Whole electrons as constraints: H₂GeNH as the Ge–N bond stretches, (6e, 6o)

The model geometry is planar Cs, with these bond lengths in Å: Ge–N 1.70; N–H1 1.02; Ge–H2 1.53; Ge–H3 1.55. Angles: H2–Ge–N 117°, H3–Ge–N 130°, H1–N–Ge 114°. Dihedral: H2–Ge–N–H1 180°. From there Ge–N is set to r = 1.7, 3.4, 4.2 and 5.4 Å, the pieces moving rigidly. At each point H is the Coulomb Hamiltonian of 6 electrons in the 6 active orbitals of a ¹A′ CASSCF/cc-pVDZ solution, with 18 inner orbitals (14 a′, 4 a″) kept full. This finite model is defined by its integrals in double precision, and its lower bounds say nothing about the continuum.

The active orbitals are rotated to diagonalize their Löwdin population on one side of the bond, A (N and H1), assigned to A if that exceeds ½, and made natural within each side. At 5.4 Å, A has orbitals 1, 2, 3 and 4 of these (Cs labels):
1 (a′): σ(N–H1); N 2p 55%, H1 1s 38%
2 (a″): N 2pπ
3 (a′): N 2p
4 (a′): σ*(N–H1); H1 1s 57%, N 2p 29%
5 (a′): on Ge; Ge 4p 61%, Ge 4s 29%
6 (a″): Ge 4pπ

E(r) is H's lowest singlet eigenvalue, in millihartree (mEh) from −2131.553 hartree, and the stretching energy is E(5.4 Å) − E(1.7 Å). Do the density-matrix lower bounds share out fractions of an electron, and what does it buy to forbid that?

Energy bounds are rounded outwards (lower ones down, upper ones up). The gaps and percentages that follow come from the printed numbers, and are rounded up where marked ≤.

⟨H⟩ is linear in the one- and two-electron density matrices (the moments), so its minimum under conditions that every state obeys is a lower bound, here certified in interval arithmetic. The minimizing moments are called the optimum. With annihilators a, occupations n = a†a and their total N, ⟨B†B⟩ ≥ 0 for any linear combination B of monomials aa (D), a†a† (Q) or a†a (G). For aaa (T1) or a†aa (T2), the three-electron terms cancel in ⟨B†B + BB†⟩ ≥ 0. The moments are spin-invariant, and obey the sum rules ⟨X(N − 6)⟩ = ⟨XS_z⟩ = 0 for X = 1 or a†a.

A count K, meaning a sum of occupations with integer coefficients, has integer eigenvalues, so ⟨(K − j)(K − j − 1)⟩ ≥ 0 for every whole j. This cut is linear in the moments. It says that if ⟨K⟩ has the fractional part f, then K's variance is at least f(1 − f), where G only asks for 0.

Full CI gives a numerically exact trial state Ψ, and a stretching energy of 144.244 mEh. Each lower bound below is followed by its gap to the trial energy, as a share of that. N_A counts the active electrons on A, and is listed by its mean and variance (rounded and uncertified).
r | E ≤ | N_A in Ψ | E ≥ by DQG | its N_A | E ≥ by DQG+T1+T2 | its N_A
1.7 Å | 0.277 | 4.341, 0.582 | −4.49 (3.3%) | 4.338, 0.555 | −0.191 (0.32%) | 4.340, 0.578
3.4 Å | 140.842 | 4.001, 0.023 | 135.97 (3.4%) | 3.999, 0.028 | 140.708 (0.093%) | 4.001, 0.024
4.2 Å | 143.800 | 3.999, 0.002 | 141.32 (1.7%) | 3.998, 0.005 | 143.788 (0.0083%) | 3.999, 0.002
5.4 Å | 144.521 | 4.000, 0.000 | 142.847 (1.2%) | 4.000, 0.001 | 144.520 (≤ 0.00070%) | 4.000, 0.000
At 5.4 Å neither optimum clearly breaks the cut for N_A, but other counts can still be too sharp.

At 5.4 Å, Ψ has the leading weights |211011⟩ 0.985, |011211⟩ 0.010, |111111⟩ 0.0047 (digits are occupations), and the mean occupations 1.97, 1.00, 1.00, 0.03, 1.00, 1.00. The DQG optimum has 1.97, 1.00, 1.00, 0.03, 1.00, 1.00. A search over coefficients 0 and ±1 now adds, at first one at a time, cuts that are violated by over 0.001 (n with no arrow counts both spins). Each line describes the optimum under the cuts above it, only the first few are shown, and a sum marked ≈ was taken before rounding. From DQG, each line's cut is the best of up to six tried.

From DQG, where E ≥ 142.847:
K = n₁↑ + n₂↓ + n₃↓ + n₄↑ + n₅↓ + n₆↓ − n₁↓ − n₂↑ − n₃↑ − n₄↓ − n₆↑ has the mean 0.5002 and the variance 0.2410, below 0.5002×0.4998 = 0.2500 (in Ψ, 0.5000 and 0.2935). Imposing ⟨K(K − 1)⟩ ≥ 0 gains next to nothing.
K = n₁↑ + n₂↓ + n₃↓ + n₅↓ + n₆↓ − n₁↓ − n₂↑ − n₃↑ − n₅↑ has the mean 0.4999 and the variance 0.2464, below 0.4999×0.5001 = 0.2500 (in Ψ, 0.5000 and 0.2749). Imposing ⟨K(K − 1)⟩ ≥ 0 gives E ≥ 142.863, with 1.0% of the gap closed so far.
K = n₁↑ + n₂↓ + n₃↓ + n₄↓ + n₅↓ + n₆↓ − n₁↓ − n₂↑ − n₃↑ − n₄↑ − n₆↑ has the mean 0.5003 and the variance 0.2471, below 0.5003×0.4997 = 0.2500 (in Ψ, 0.5000 and 0.2656). Imposing ⟨K(K − 1)⟩ ≥ 0 gives E ≥ 142.869, with 1.3% of the gap closed so far.

At 3.4 Å, the orbitals are 1 [σ(N–H1), a′], 2 [N 2pπ, a″], 3 [N 2p, a′], 4 [σ*(N–H1), a′], 5 [on Ge, a′] and 6 [Ge 4pπ, a″], with the first 4 on A. Ψ has the leading weights |211011⟩ 0.961, |210021⟩ 0.010, |011211⟩ 0.010, |212001⟩ 0.010, and the mean occupations 1.97, 1.00, 1.00, 0.03, 1.00, 1.00. The DQG optimum has 1.97, 1.00, 1.00, 0.03, 1.01, 1.00.

From DQG, where E ≥ 135.97:
K = n₁↑ + n₄↑ + n₅↑ − n₁↓ − n₄↓ has the mean 0.5027 and the variance 0.2474, below 0.5027×0.4973 = 0.2500 (in Ψ, 0.5006 and 0.2595). Imposing ⟨K(K − 1)⟩ ≥ 0 gives E ≥ 135.98, with 0.2% of the gap closed.
K = n₂ + n₄↑ + n₆ has the mean 2.0143 and the variance 0.0113, below 0.0143×0.9857 = 0.0141 (in Ψ, 2.0125 and 0.0131). Imposing ⟨(K − 2)(K − 3)⟩ ≥ 0 gives E ≥ 135.99, with 0.4% of the gap closed so far.

The lower bounds after up to 16 such cuts each (at most 12 a round), with the share of each gap that the cut for N_A alone closes, and that all of them close (– if the search found none violated by over 0.001 at the start, or there was no gap):
r | DQG and cuts | N_A alone | all cuts | DQG+T1+T2 and cuts | N_A alone | all cuts
1.7 Å | −4.49 (3.3%) | – | – | −0.191 (0.32%) | – | –
3.4 Å | 135.99 (3.4%) | – | 0.4% | 140.708 (0.093%) | – | –
4.2 Å | 141.36 (1.7%) | – | 1.6% | 143.788 (0.0083%) | – | –
5.4 Å | 142.873 (1.1%) | – | 1.6% | 144.520 (≤ 0.00070%) | – | –

At 5.4 Å, DQG with cuts (2.5 s, the whole search included) is still looser than DQG+T1+T2 without (0.6 s). In this orbital space the stretching energy is at least 142.847 − 0.277 = 142.57 mEh by DQG, and at least 144.520 − 0.277 = 144.243 by DQG+T1+T2.